A moment bootstrap for the t–J model on the two-leg ladder at n = 1/3

Spin-½ electrons move on an infinite one-dimensional lattice with sites A and B in each cell, and the operators c are projected so that no site is doubly occupied. Each cell's bonds, with the far end's cell offset in brackets, are of two types:
  α (legs): A–A(1), B–B(1), with t = 1, J = 0.4
  β (rungs): A–B, with t = 2, J = 1.6
Each site has three bonds.

  H = Σ_bonds [−t T_ij + J(S_i·S_j − (1/4) n_i n_j)],

with T_ij = Σ_σ (c†_iσ c_jσ + h.c.), n_i = n_i↑ + n_i↓ and S_i the spin at i. There are n = 1/3 electrons per site, or 2/3 per cell, and e is the ground-state energy per site. Which families of operators raise the lower bound on e most?

Bounds on e are rounded outwards (lower ones down, upper ones up). Gaps and percentages come from the rounded bounds.

For any operators O_a, the matrix ⟨O_a† O_b⟩ is positive semidefinite. The expectation values (moments) of a ground state averaged over the symmetries of H obey this. So the least energy of all symmetric moments that do, and that have the given density, is a lower bound, which a sum of squares certifies. Sites are named by position, so B1 is site B of cell 1. The equation of motion
  [c↑(A1), H] = −[c↑(A0) + c↑(A2)] − 2 c↑(B1) − 0.1 [n(A0) + n(A2)] c↑(A1) + 0.2([S(A0) + S(A2)]·σ c(A1))↑ + 0.5 n(A1) [c↑(A0) + c↑(A2)] − (S(A1)·σ [c(A0) + c(A2)])↑ − 0.4 n(B1) c↑(A1) + 0.8(S(B1)·σ c(A1))↑ + n(A1) c↑(B1) − 2(S(A1)·σ c(B1))↑
suggests which O to try, with σ the Pauli matrices.

Positive density matrices on single bonds, kept throughout, give e ≥ −1.3334. At that optimum the amplitudes g = ⟨c†_i↑ c_j↑⟩ around a site have Σg² = 3 × 0.1667² ≈ 0.083, within Pauli's limit ⟨n↑⟩(1 − ⟨n↑⟩) = 0.167 × 0.833 ≈ 0.139. Operators are taken from windows: those of radius 0 to 11, counted in bonds, around the site A0 hold 1, 4, 8, 12, …, 40 and 44 sites. Taking as O every c_i and c†_i in the largest window gives −1.2050. That optimum has Σg² = 2 × 0.127² + 0.167² ≈ 0.060. The site is empty, spin up or spin down with probabilities 0.667, 0.1665 and 0.1665, and Cauchy–Schwarz limits Σg² to 0.667 × 0.1665 ≈ 0.111. With windows of radius 0, 1, 2, 3, 5, 8 and 11 this bound is −1.3334, −1.3334, −1.2408, −1.2199, −1.2104, −1.2060 and −1.2050.

Upper bounds come from trial states. Uncorrelated sites, filled at random, have energy −1/30. A Fermi sea with one fixed spin direction on each site (a net spin of 0.17 per site) gives e ≤ −0.9423. Matrix-product states of bond dimension 16, 40 and 100 give e ≤ −1.0598, −1.0646 and −1.0653. A gap is the distance from a lower bound to −1.0653, relative to the energy −1/30 + 1.0653 ≈ 1.0320 gained over the uncorrelated sites.

Each round now tries every remaining family and keeps the best. One-site operators fill the window of radius 5, and the others that of radius 4, which has 21 bonds. Here a pair i, j is a bond; l is two bonds from i; ñ_i = n_i − 2/3. Adjoints and all spin components are included. The 5-site ρ is the density matrix of the sites A0 B0 A1 B1 A2. A ground state also has ⟨[H, O]⟩ = 0, which is tried for number-conserving O of low degree whose equation needs no new moments. Trials above a size limit were skipped. Each entry is the rise of the rounded lower bound, in percent of the distance 0.1397 from −1.2050 to the upper bound, and 0 stands for anything under 0.05.
family | new moments at first | round 1 | round 2 | round 3 | round 4
{n_i, S_i, c†_i c_j} | 186 | 50.0 | 3.5 | 1.8 | 0.6
c_i c_j | 54 | 0 | 0 | 0 | 0
ñ_i c_j | 160 | 38.1 | 4.3 | 3.7 | not tried
S_i c_j | 235 | 69.1 | kept | kept | kept
S_i S_j | 76 | 0 | 0 | 0 | 0
ñ_i ñ_j | 28 | 0 | 0 | 0 | 0
c†_i c_l | 148 | 0 | 0 | 0 | 0
c_i c_l | 82 | 0 | 0 | 0 | 0
S_i c_l | 346 | 23.3 | 12.1 | kept | kept
S_i S_l | 112 | 0 | 0 | 0 | 0
5-site ρ | 467 | 64.6 | 8.5 | 5.5 | kept
⟨[H, O]⟩ = 0 | 0 | no equations | no equations | no equations | 0.1
Most of what 5-site ρ offered in round 1 is also supplied by S_i c_j. Most of what {n_i, S_i, c†_i c_j} offered in round 1 is also supplied by S_i c_j.

In the ladder each row adds to those above it. The last columns are some uncertified means at one optimum. Sums and limits use their unrounded values.
added | moments | largest matrix | seconds for this solve alone | lower bound | gap | T_ij on α | S_i·S_j on α | n_i n_j on α | T_ij on β | S_i·S_j on β | Σg² | its Cauchy–Schwarz limit
bonds only | 7 | 2 | <0.1 | −1.3334 | 26% | 0.667 | 0.000 | 0.000 | 0.667 | 0.000 | 0.083 | 0.111
c_i | 49 | 44 | <0.1 | −1.2050 | 14% | 0.506 | −0.060 | 0.080 | 0.667 | 0.000 | 0.060 | 0.111
S_i c_j | 284 | 86 | 0.5 | −1.1084 | 4.2% | 0.454 | −0.029 | 0.106 | 0.611 | −0.020 | 0.049 | 0.111
S_i c_l | 884 | 138 | 3 | −1.0915 | 2.5% | 0.447 | −0.034 | 0.101 | 0.592 | −0.026 | 0.047 | 0.111
5-site ρ | 1271 | 138 | 5 | −1.0838 | 1.8% | 0.443 | −0.033 | 0.068 | 0.592 | −0.026 | 0.046 | 0.111
{n_i, S_i, c†_i c_j} | 1419 | 138 | 6 | −1.0830 | 1.7% | 0.443 | −0.034 | 0.074 | 0.591 | −0.027 | 0.046 | 0.111

From the bound −1.0830 after round 4, leaving out c_i costs 0.0150; S_i c_j costs 0.0067; 5-site ρ costs 0.0060; S_i c_l costs 0.0039; {n_i, S_i, c†_i c_j} costs 0.0008.

The gap 0.0177 of the best bound splits among the terms of H by the difference of their uncertified means:
term | coefficient per site | mean in the bound | in the best trial state | part of the gap
T_ij on α bonds | −1 | 0.44253 | 0.43165 | 0.0109
S_i·S_j on α bonds | 0.4 | −0.03364 | −0.03296 | 0.0003
n_i n_j on α bonds | −0.1 | 0.07415 | 0.07869 | −0.0005
T_ij on β bonds | −1 | 0.59071 | 0.57892 | 0.0118
S_i·S_j on β bonds | 0.8 | −0.02701 | −0.03162 | −0.0037
n_i n_j on β bonds | −0.2 | 0.03624 | 0.04232 | −0.0012
These approximate parts add up to 0.0176.

Result: −1.0830 ≤ e ≤ −1.0653, a gap of 1.7%. The best mean-field energy found, −0.9423, is too high by 0.1230 to 0.1407.